Completing the square for H₄³⁺ as a piece of the triangular lattice

Nuclei 1–4, each of charge 1, are fixed in the xy plane at (0,1), (1,0), (3,0) and (4,1), with x in units of 0.75 and y in units of 0.75√3. An electron in ℝ³, at distances r₁, …, r₄ from them, has H = −½Δ − 1/r₁ − 1/r₂ − 1/r₃ − 1/r₄ in atomic units. We bound its ground energy E from below by an inequality that holds point by point.

Bounds are rounded outwards (lower ones down, upper ones up), and the proved floor on W also leaves a small margin. Gaps, and the percentages of them closed, come from the printed numbers.

For any real vector field F, ‖∇ψ + Fψ‖² ≥ 0 shows that E is at least the infimum of W = V + ½div F − ½|F|², V being H's potential. With unit vectors uᵢ pointing away from the nuclei, div uᵢ = 2/rᵢ. So F = u₁ + u₂ + u₃ + u₄ cancels V exactly, but reaches |F| = 4 far away and proves only E ≥ −8.

The point group C₂v makes the sites within {1,4} and {2,3} equivalent. The distances are
site | to 1 | to 2 | to 3 | to 4
1 | 0 | 1.5 | 2.60 | 3
2 | 1.5 | 0 | 1.5 | 2.60

Keep those cusps but let F = Σ fᵢuᵢ weaken with tᵢ = rᵢ/(rᵢ + 1.5). Then V + ½div F = Σ [(fᵢ − Zᵢ)/rᵢ + ½uᵢ·∇fᵢ], Zᵢ being the charges. Tuning the coefficients, and then searching among round ones nearby, gives
f₁ = 1 − t₁ − 1.5t₁² + 0.5t₁t₃ + 0.5t₁t₄,
f₂ = 1 − 2t₂ − 1.5t₂² + 2.5t₂t₁ + t₂t₃ + 0.5t₂t₄,
and the others by symmetry. Far away every t is 1, so Σ fᵢ = 2×(−0.5) + 2×1.5 = 2 and W = −2. At some nearer points, in floating point, with W from the two rounded columns before it:
point | all tᵢ | all fᵢ | V + ½div F | ½F² | W
centroid | 0.52 0.40 0.40 0.52 | 0.31 0.75 0.75 0.31 | −2.036 | 0.268 | −2.304
midway 1–2 | 0.33 0.33 0.57 0.64 | 0.70 0.74 0.58 −0.05 | −1.982 | 0.160 | −2.142
midway 2–3 | 0.57 0.33 0.33 0.57 | 0.20 0.85 0.85 0.20 | −1.881 | 0.035 | −1.916
midway 1–3 | 0.46 0.33 0.46 0.57 | 0.45 0.80 0.67 0.17 | −2.037 | 0.282 | −2.319
midway 1–4 | 0.50 0.50 0.50 0.50 | 0.38 0.63 0.63 0.38 | −1.854 | 0.586 | −2.440
At a nucleus W stays finite, but can depend on the direction of approach: −2.39 ± 0.11 at 1 and −2.02 ± 0.26 at 2. The lowest value that a search finds is −2.530, at the distances 1.7, 1.3, 1.6, 2.2 from the nuclei. Points prove nothing between them, so interval arithmetic covers space, up to symmetry, with about 30000 boxes, and proves W ≥ −2.54 in all of them and beyond. Hence E ≥ −2.54.

W is concave in the coefficients, so tuning them is a convex problem. The proved floors below come from unrounded coefficients, tuned with a penalty on their size and a margin far away to spare boxes; the last column is the optimum without those, on sample points and uncertified. If ten million boxes give no proof, the penalty is raised, and the table counts only the last try. Gaps are measured from the top of −2.3444 ≤ E ≤ −2.3423, which 15 Sturmian shells give in 1.6 s.
terms in fᵢ | coefficients | E ≥ | gap/(−E) | boxes | time | optimum
tᵢ | 2 | −3.89 | 66% | 2000 | 0.3 s | −3.87
up to tᵢ² | 4 | −3.24 | 38% | 6000 | 0.3 s | −3.19
up to tᵢ⁴ | 8 | −2.74 | 17% | 30000 | 0.6 s | −2.72
up to tᵢ², tᵢtⱼ | 10 | −2.46 | 5.0% | 100000 | 1.3 s | −2.45
up to tᵢ³, tᵢtⱼ | 12 | −2.397 | 2.3% | 700000 | 4.4 s | −2.395
up to tᵢ⁴, tᵢtⱼ, tᵢ²tⱼ, tᵢtⱼ² | 26 | −2.365 | 0.97% | 3000000 | 14 s | −2.363

From the optimum −3.19, two more powers of tᵢ close 55% of the gap, and the products tᵢtⱼ instead close 87%. Leaving out one product and its symmetric partners lowers the optimum −2.45 to −2.51 for t₁t₂ (1.5 apart), −2.48 for t₁t₃ (2.60 apart), −2.48 for t₁t₄ (3 apart) and −2.48 for t₂t₃ (1.5 apart).